The vertical singlet–triplet gap of 2-pyrimidinone, by partitioning

2-Pyrimidinone, C₄H₄N₂O, is the planar ring NH–C(O)–N–CH–CH–CH, numbered 1 to 6 in that order, with O7 on C2. The ring atoms lie on a circle in the yz plane, with z pointing from its centre to N1 and numbers increasing from +z towards +y, and outside bonds are radial. It has N1–C2 = 1.41, C2–N3 = 1.40, N3–C4 = 1.30, C4–C5 = 1.43, C5–C6 = 1.37, C6–N1 = 1.36, C2–O7 = 1.21, N–H = 1.01 and C–H = 1.09 Å. Ĥ is the Coulomb Hamiltonian of 8 π electrons (42 more are frozen) in 7 orbitals: π₁² π₂² π₃² π₄² of Hartree–Fock (RHF) in cc-pVDZ, and the 3 virtual π combinations closest to the STO-3G space. Its rounded integrals define a finite-basis problem, not the continuum one. Energies are in mEh, with totals counted from E(RHF) = −337.586 Eh. The Fock levels are π₁ −624 (34% on N1), π₂ −493 (38% on O7), π₃ −467 (34% on C4), π₄ −335 (34% on C5), π₅ 165 (33% on C4), π₆ 250 (35% on C2) and π₇ 408 (22% on C2). Percentages are uncertified weights of orbitals on atoms and, below, of vectors in excitations i → a of the RHF determinant (only the largest are listed). The active orbitals are then relaxed to minimize the mean energy of the two states below (CASSCF), and keep their names.

Bound G = E(triplet) − E(singlet) between the lowest states of each spin in these orbitals (labels in Cs), from growing sets of perturbatively selected configurations. Bounds are rounded outwards. Widths are taken from the printed bounds; other table entries, intermediate steps and diagnostics use unrounded values.

As an exception, the bounds on G come from the printed bounds on the two energies. The Ritz bound U is rounded up.

Each set starts from the heaviest configuration in its spin's lowest state, as found by an untimed diagonalization. The kept configurations give a Ritz bound U, with residual r. Replacing Ĥ's block among the others by anything smaller gives a lower bound, as a small Schur complement. Two choices are a flat floor q, and a scaled diagonal U + κ(D − U), with D each configuration's mean energy. The best q and κ are found from that whole block, and proved by Cholesky factorizations. For small r, the scaled bound is usually about U − e₂/κ, where e₂ = Σr²/(D − U) is the second-order correction.

The singlet (490 ¹A′ states) starts from RHF's occupations. Its largest second-order terms are 6.83 (π₃² → π₅²), 5.47 (π₄² → π₆²) and 5.08 (π₄² → π₅²). With a residual norm of 253.73 and q = 131, the flat bound is 67.67 − √(63.33² + 253.73²) ≈ −193.9.
kept | ms | U | ‖r‖ | q | flat bound | e₂ | κ | scaled bound | state that limits κ
1 | 110 | 4.4 | 254 | 131 | −193.9 | 68.6 | 0.27 | −150.4 | 29% π₄ → π₅
6 | 100 | −14.3 | 230 | 142 | −182.3 | 49.2 | 0.34 | −126.6 | 51% π₄ → π₅
15 | 100 | −33.6 | 194 | 163 | −160.3 | 33.5 | 0.41 | −106.9 | 40% π₄ → π₅
44 | 98 | −61.8 | 123 | 322 | −106.8 | 11.6 | 0.50 | −87.6 | 3.6% π₂ π₃ π₄ → π₅² π₆
104 | 150 | −71.3 | 77.5 | 473 | −84.5 | 3.30 | 0.56 | −78.0 | 4.7% π₂² π₃ → π₅² π₆
220 | 210 | −74.3 | 44.8 | 614 | −77.8 | 1.03 | 0.64 | −76.2 | 5.5% π₁ π₄² → π₅ π₆ π₇
With 104 kept, the scaled bound is 2.5 under the uncertified −75.493, and the flat one 9.0. Plain U − e₂ is no bound: with 1 kept it gives −64.2, above that −75.493.

The triplet (588 ³A′ states) starts from π₄ → π₅. Left outside is a state that is 52% π₃ → π₅, too low for a useful κ. With a residual norm of 245.59 and q = 129, the flat bound is 143.00 − √(14.00² + 245.59²) ≈ −103.0.
kept | ms | U | ‖r‖ | q | flat bound | e₂ | κ | scaled bound | state that limits κ
1 | 88 | 157.0 | 246 | 129 | −103.0 | – | – | – | 52% π₃ → π₅
7 | 190 | 129.5 | 234 | 143 | −102.4 | 64.3 | 0.05 | −86.4 | 75% π₃ → π₅
18 | 160 | 109.1 | 215 | 170 | −87.5 | 46.4 | 0.22 | −27.1 | 72% π₃ → π₅
50 | 160 | 88.2 | 179 | 368 | −10.2 | 30.0 | 0.42 | 19.7 | 12% π₄² → π₅ π₆
121 | 190 | 64.3 | 118 | 400 | 13.4 | 10.5 | 0.56 | 42.5 | 3.7% π₂ π₃ π₄ → π₅² π₇
265 | 330 | 54.3 | 65.2 | 676 | 46.5 | 2.45 | 0.67 | 50.3 | 6.0% π₁ π₂ π₄² → π₅² π₆ π₇
With 121 kept, the scaled bound is 9.0 under the uncertified 51.497, and the flat one 38. Plain U − e₂ is no bound: with 7 kept it gives 65.2, above that 51.497. Ignoring the signs outside the kept 121, as Gershgorin's discs do, would cut κ from 0.56 to −0.79.

Row by row, with the better lower bound, G lies in [−107.4, 307.4], [−72.1, 256.1], [6.5, 216.0], [81.5, 175.8], [113.8, 142.3] and [124.6, 130.5]. The last is [3.39, 3.56] eV, with a width of 4.6% of the uncertified |G| = 127.0 mEh. In this space the singlet is lower, as row 3 is the first to show.